Spin conditions in density-matrix bounds: H₂BB, (6e, 8o)

The model geometry, chosen for the singlet, is planar C2v, with these bond lengths in Å: B1–B2 1.77; B2–H1, B2–H2 1.21. Angle: H1–B2–H2 117°. H is the Coulomb Hamiltonian of 6 electrons in the 8 natural orbitals of a CASSCF/cc-pVDZ solution, averaged equally over ³B₁ and ¹A₁, with 3 inner orbitals (3 a₁) kept full. This finite model is defined by its integrals in double precision, and its lower bounds say nothing about the continuum.

Orbitals (C2v labels; main atomic weights):
1 (b₂): σ(B–H); B2 2p 50%, H 1s 48%
2 (a₁): σ(B–H); H 1s 49%, B2 2s 27%
3 (a₁): on B1; B1 2p 52%, B1 2s 42%
4 (b₁): π(B1–B2); B1 2p 87%, B2 2p 13%
5 (b₂): B1 2p
6 (a₁): σ*(B–H); H 1s 48%, B2 2s 36%
7 (b₂): σ*(B–H); H 1s 48%, B2 2p 47%
8 (b₁): π*(B1–B2); B2 2p 74%, B1 2p 10%, non-valence 16%

The determinant Φ with occupations |22110000⟩ and unpaired spins up lies at −50.3752 hartree. E is H's lowest triplet eigenvalue, in millihartree (mEh) from there, and −E will be called the correlation energy. How much does each way of imposing the spin tighten the lower bound, and can the bounds order the triplet and the singlet of this H?

Energy bounds are rounded outwards (lower ones down, upper ones up). The gaps and percentages that follow come from the printed numbers.

⟨H⟩ is linear in the one- and two-electron density matrices (the moments), so its minimum under conditions that every state obeys is a lower bound, here certified in interval arithmetic. The minimizing moments are called the optimum. With annihilators a, occupations n = a†a and their total N, ⟨B†B⟩ ≥ 0 for any linear combination B of monomials aa (D), a†a† (Q) or a†a (G). For aaa (T1) or a†aa (T2), the three-electron terms cancel in ⟨B†B + BB†⟩ ≥ 0. T2′ is ⟨B†B + CC†⟩ ≥ 0, where C is of type a†aa and B adds single annihilators to it.

Full CI (384 ³B₁ functions) gives a state Ψ with the leading weights |22110000⟩ 0.977, |11110110⟩ 0.0068, |02110020⟩ 0.0031, |20110200⟩ 0.0029, |20110002⟩ 0.0029, |02110200⟩ 0.0021 and occupations 1.978, 1.977, 1.000, 0.998, 0.003, 0.018, 0.015, 0.009. Ψ proves E ≤ −33.924 and is numerically exact, so a lower bound's gap to that is its own slack. The lowest singlet (¹A₁, led by |22200000⟩ 0.897, |22020000⟩ 0.045) is at most −37.561, the lowest quintet (⁵B₁, led by |12111000⟩ 0.689, |12101001⟩ 0.281) is at most 280.5 and the lowest septet (⁷A₁, led by |11111001⟩ 0.981, |11110011⟩ 0.012) is at most 751.7.

With only ⟨X(N − 6)⟩ = 0, for X = 1 or a†a, every spin is admitted, so the singlet caps the bound at −37.561. ⟨X(S_z − 1)⟩ = 0 admits every S ≥ 1. ⟨S²⟩ = 2 on spin-averaged moments admits mixtures, such as 2/3 singlet and 1/3 quintet (2/3×0 + 1/3×6 = 2). Those trial states give 2/3×(−37.561) + 1/3×280.5 ≈ 68.5, which is above E, so this mixture does no harm. One can also fix ⟨S²⟩ together with any S_z of the triplet. In the top component, S_z = 1, which is Ψ's and has 4 ↑ and 2 ↓ electrons, ⟨S₋S₊⟩ = 2 − 1×2 = 0, so ⟨XS₊⟩ = 0 as well.

Lower bounds on E, with gaps over the correlation energy:
imposed | moments | DQG | DQG+T1 | DQG+T1+T2′ | seconds | ⟨S²⟩ at DQG
no spin | 337 | −46.92 (38%) | −42.39 (25%) | −37.65 (11%) | 0.2/0.3/2.0 | 0.73
S², averaged | 337 | −41.68 (23%) | −38.27 (13%) | −34.112 (0.55%) | 0.1/0.2/1.5 | 2.00
S_z = 1 alone | 840 | −37.85 (12%) | −35.364 (4.2%) | −33.966 (0.12%) | 0.5/1/7.5 | 2.00
S², S_z = 0 | 840 | −41.47 (22%) | −37.99 (12%) | −34.087 (0.48%) | 0.5/0.9/7.5 | 2.00
S², S_z = 1, S₊ | 840 | −37.81 (11%) | −35.335 (4.2%) | −33.965 (0.12%) | 0.7/1.5/7.2 | 2.00

The top component closes 50% of the averaged DQG gap. In a true triplet, the projection theorem gives that component's n↑, n↓ = n/2 ± 1/2 ⟨s·S⟩ for an orbital with occupation n and spin s. At the DQG optima (uncertified):
orbital | n↑, n↓ in Ψ | top component | averaged n | averaged ⟨s·S⟩ | implied n↑, n↓
1 | 0.989, 0.989 | 0.988, 0.984 | 1.972 | 0.005 | 0.989, 0.984
2 | 0.989, 0.988 | 0.989, 0.986 | 1.972 | 0.005 | 0.989, 0.984
3 | 0.999, 0.001 | 0.998, 0.003 | 1.016 | 0.989 | 1.003, 0.014
4 | 0.998, 0.000 | 0.991, 0.001 | 0.965 | 0.975 | 0.970, −0.005
5 | 0.002, 0.001 | 0.008, 0.003 | 0.017 | 0.008 | 0.013, 0.005
6 | 0.009, 0.009 | 0.010, 0.010 | 0.022 | 0.008 | 0.015, 0.007
7 | 0.008, 0.008 | 0.009, 0.008 | 0.019 | 0.008 | 0.014, 0.006
8 | 0.005, 0.003 | 0.007, 0.005 | 0.017 | 0.003 | 0.010, 0.007
No triplet has n₃↑ = 1.003 or n₄↓ = −0.005.

Even in the top component, the DQG optimum violates T1, for example on orbitals 2 [σ(B–H)], 4 [π(B1–B2)] and 8 [π*(B1–B2)]. Take B₁ = a₄↑a₂↓a₂↑ and B₂ = a₈↓a₈↑a₄↑ (braces are anticommutators).
rounded mean of | Ψ | DQG
{B₁†, B₁} = n₂↑n₂↓n₄↑ + (1−n₂↑)(1−n₂↓)(1−n₄↑) = 1 − n₂↑ − n₂↓ − n₄↑ + n₂↑n₂↓ + n₂↑n₄↑ + n₂↓n₄↑ | 0.9830 | 0.9868
{B₂†, B₂} = n₄↑n₈↑n₈↓ + (1−n₄↑)(1−n₈↑)(1−n₈↓) | 0.0033 | 0.0040
{B₁†, B₂} = [n₄↑ + (1−n₄↑)]a†₂↑a†₂↓a₈↓a₈↑ = a†₂↑a†₂↓a₈↓a₈↑ | −0.0539 | −0.0693
In the last column the cross term's size exceeds the Cauchy–Schwarz limit √(0.9868×0.0040) = 0.0628. For B = B₁ + 12B₂, ⟨B†B + BB†⟩ = 0.9868 + 144×0.0040 − 24×0.0693 = −0.1004, against 0.1646 in Ψ. Alone, this 2×2 block gains next to nothing.

There too, the DQG optimum violates T2, for example on orbitals 2 [σ(B–H)], 4 [π(B1–B2)] and 8 [π*(B1–B2)]. Take B₁ = a†₈↓a₄↑a₂↓ and B₂ = a†₂↑a₈↑a₄↑.
rounded mean of | Ψ | DQG
{B₁†, B₁} = n₂↓n₄↑(1−n₈↓) + (1−n₂↓)(1−n₄↑)n₈↓ = n₈↓ + n₂↓n₄↑ − n₂↓n₈↓ − n₄↑n₈↓ | 0.9867 | 0.9863
{B₂†, B₂} = (1−n₂↑)n₄↑n₈↑ + n₂↑(1−n₄↑)(1−n₈↑) | 0.0034 | 0.0029
{B₁†, B₂} = −[n₄↑ + (1−n₄↑)]a†₂↑a†₂↓a₈↓a₈↑ = −a†₂↑a†₂↓a₈↓a₈↑ | 0.0539 | 0.0693
In the last column the cross term's size exceeds the Cauchy–Schwarz limit √(0.9863×0.0029) = 0.0535. For B = B₁ − 11B₂, ⟨B†B + BB†⟩ = 0.9863 + 121×0.0029 − 22×0.0693 = −0.1874, against 0.2123 in Ψ. Alone, this 2×2 block gives E ≥ −37.79, closing 0.5% of the gap.

With averaged moments, the DQG optimum violates T1, for example on orbitals 3 [on B1] and 8 [π*(B1–B2)]. For B = a₈↑a₃↓a₃↑, {B†, B} = n₃↑n₃↓n₈↑ + (1−n₃↑)(1−n₃↓)(1−n₈↑) = 1 − n₃↑ − n₃↓ − n₈↑ + n₃↑n₃↓ + n₃↑n₈↑ + n₃↓n₈↑ has the mean 0.001 in the averaged Ψ, but −0.002 in that optimum.

The singlet is bounded with averaged moments and ⟨S²⟩ = 0. With the top component's bounds and the two trial energies, that encloses its height above the triplet.
conditions | singlet ≥ | at least | at most
DQG | −42.64 | −42.64 − (−33.924) = −8.716 | −37.561 − (−37.81) = 0.249
DQG+T1 | −40.00 | −40.00 − (−33.924) = −6.076 | −37.561 − (−35.335) = −2.226
DQG+T1+T2′ | −37.622 | −37.622 − (−33.924) = −3.698 | −37.561 − (−33.965) = −3.596
DQG+T1 proves that the singlet is the lower of the two in these orbitals, and the last rung pins the splitting to a width of 0.102, or 2.8% of the trial energies' difference.